A contact force in a linear-plus-quartic potential

(a) A particle on the line has H = −d²/dx² − (1/2)δ(x) + V with V = x⁴/4 + 2|x| (ħ²/2m = 1). Enclose its lowest energy E₀.
(b) As in (a), with V = 9x⁴ + 2|x|.

Bounds are rounded outwards (lower ones down, upper ones up). Gaps and percentages come from the rounded numbers as printed.

(a) The ground state is even, so work on x > 0. The energy is ∫(ψ′² + Vψ²) − (1/4)ψ(0)². Completing the square with any W gives ∫((ψ′ + Wψ)² + Uψ²), with U = V + W′ − W², plus a boundary term. The boundary term is (W(0) − 1/4)ψ(0)², so W(0) = 1/4 gives E₀ ≥ inf U.

For W = 1/4, U = x⁴/4 + 2x − 1/16, and
  U + 1/16 = x⁴/4 + 2x ≥ 0
so E₀ ≥ −1/16 > −0.063.

With W = 1/4 + ax, inf U is largest near a = 1.22. For W = 1/4 + 6x/5, U = x⁴/4 + 2x + 6/5 − (36x²/25 + 3x/5 + 1/16), and
  U − 9/8 = x⁴/4 − 36x²/25 + 7x/5 + 1/80 = x(x − 7/5)²(x/4 + 7/10) + 3x²/100 + 7x/250 + 1/80 ≥ 0
so E₀ ≥ 9/8 = 1.125.

With W = 1/4 + ax + bx², inf U is largest near a = 1.34 and b = −0.287. For W = 1/4 + 4x/3 − x²/3, U = x⁴/4 + 2x + 4/3 − 2x/3 − (x⁴/9 − 8x³/9 + 29x²/18 + 2x/3 + 1/16), and
  U − 61/48 = 5x⁴/36 + 8x³/9 − 29x²/18 + 2x/3 = x(x − 2/3)²(5x/36 + 2/27) + x(x − 85/108)² + 167x/11664 ≥ 0
so E₀ ≥ 61/48 > 1.270.

Upper bound. In this form of the energy a trial state needs no condition at 0. Take ψ = (1 + 2x)φ with φ = e^(−2x), so that ψ′/φ = −4x. Averaging over the normalized φ², ⟨xⁿ⁺¹⟩/⟨xⁿ⟩ = (n + 1)/4, so ⟨x⟩ = 1/4, ⟨x²⟩ = 1/8, ⟨x³⟩ = 3/32, ⟨x⁴⟩ = 3/32, ⟨x⁵⟩ = 15/128 and ⟨x⁶⟩ = 45/256. Then
  norm = ⟨4x² + 4x + 1⟩ = 1/2 + 1 + 1 = 5/2
  kinetic = ⟨16x²⟩ = 2
  potential = ⟨x⁶ + x⁵ + x⁴/4 + 8x³ + 8x² + 2x⟩ = 45/256 + 15/128 + 3/128 + 3/4 + 1 + 1/2 = 657/256
Also ψ(0)²/∫φ² = 4, so E₀ ≤ (2 + 657/256 − 1)/(5/2) = 913/640 < 1.427.

Take ψ = (1 + 5x/2 + 9x²/2)φ with φ = e^(−3x), so that ψ′/φ = −27x²/2 + 3x/2 − 1/2. Averaging over the normalized φ², ⟨xⁿ⁺¹⟩/⟨xⁿ⟩ = (n + 1)/6, so ⟨x⟩ = 1/6, ⟨x²⟩ = 1/18, ⟨x³⟩ = 1/36, ⟨x⁴⟩ = 1/54, ⟨x⁵⟩ = 5/324, ⟨x⁶⟩ = 5/324, ⟨x⁷⟩ = 35/1944 and ⟨x⁸⟩ = 35/1458. Then
  norm = ⟨81x⁴/4 + 45x³/2 + 61x²/4 + 5x + 1⟩ = 3/8 + 5/8 + 61/72 + 5/6 + 1 = 265/72
  kinetic = ⟨729x⁴/4 − 81x³/2 + 63x²/4 − 3x/2 + 1/4⟩ = 27/8 − 9/8 + 7/8 − 1/4 + 1/4 = 25/8
  potential = ⟨81x⁸/16 + 45x⁷/8 + 61x⁶/16 + 167x⁵/4 + 181x⁴/4 + 61x³/2 + 10x² + 2x⟩ = 35/288 + 175/1728 + 305/5184 + 835/1296 + 181/216 + 61/72 + 5/9 + 1/3 = 7/2
Also ψ(0)²/∫φ² = 6, so E₀ ≤ (25/8 + 7/2 − 3/2)/(265/72) = 369/265 < 1.393.

So 1.270 ≤ E₀ ≤ 1.393, a gap of 8.5% of the height above the sum of min V and the bare contact level (1.44). Numerically (uncertified) E₀ ≈ 1.3808. On the same scale the lower bounds −0.063, 1.125 and 1.270 miss it by 100%, 18% and 7.7%, and the upper bounds 1.427 and 1.393 by 3.2% and 0.85%.

(b) The boundary term is (W(0) − 1/4)ψ(0)², so W(0) = 1/4 gives E₀ ≥ inf U.

For W = 1/4, U = 9x⁴ + 2x − 1/16, and
  U + 1/16 = 9x⁴ + 2x ≥ 0
so E₀ ≥ −1/16 > −0.07.

With W = 1/4 + ax, inf U is largest near a = 2.11. For W = 1/4 + 2x, U = 9x⁴ + 2x + 2 − (4x² + x + 1/16), and
  U − 767/400 = 9x⁴ − 4x² + x + 1/50 = x(x − 2/5)²(9x + 36/5) + (8/25)(x − 1/4)² + x/125 ≥ 0
so E₀ ≥ 767/400 > 1.91.

With W = 1/4 + ax + bx², inf U is largest near a = 2.18 and b = 0.684. For W = 1/4 + 13x/6 + 2x²/3, U = 9x⁴ + 2x + 4x/3 + 13/6 − (4x⁴/9 + 26x³/9 + 181x²/36 + 13x/12 + 1/16), and
  U − 101/48 = 77x⁴/9 − 26x³/9 − 181x²/36 + 9x/4 = (77/9)x²(x − 3/5)² + (332/45)x(x − 11/20)² + 7x²/900 + 41x/2250 ≥ 0
so E₀ ≥ 101/48 > 2.10.

Upper bound. Take ψ = (1 + 3x)φ with φ = e^(−3x), so that ψ′/φ = −9x. Averaging over the normalized φ², ⟨xⁿ⁺¹⟩/⟨xⁿ⟩ = (n + 1)/6, so ⟨x⟩ = 1/6, ⟨x²⟩ = 1/18, ⟨x³⟩ = 1/36, ⟨x⁴⟩ = 1/54, ⟨x⁵⟩ = 5/324 and ⟨x⁶⟩ = 5/324. Then
  norm = ⟨9x² + 6x + 1⟩ = 1/2 + 1 + 1 = 5/2
  kinetic = ⟨81x²⟩ = 9/2
  potential = ⟨81x⁶ + 54x⁵ + 9x⁴ + 18x³ + 12x² + 2x⟩ = 5/4 + 5/6 + 1/6 + 1/2 + 2/3 + 1/3 = 15/4
Also ψ(0)²/∫φ² = 6, so E₀ ≤ (9/2 + 15/4 − 3/2)/(5/2) = 27/10 = 2.7.

So 2.10 ≤ E₀ ≤ 2.70, a gap of 25% of the height above the sum of min V and the bare contact level (2.42). Numerically (uncertified) E₀ ≈ 2.354. On the same scale the lower bounds −0.07, 1.91 and 2.10 miss it by 100%, 18% and 10%, and the upper by 14%.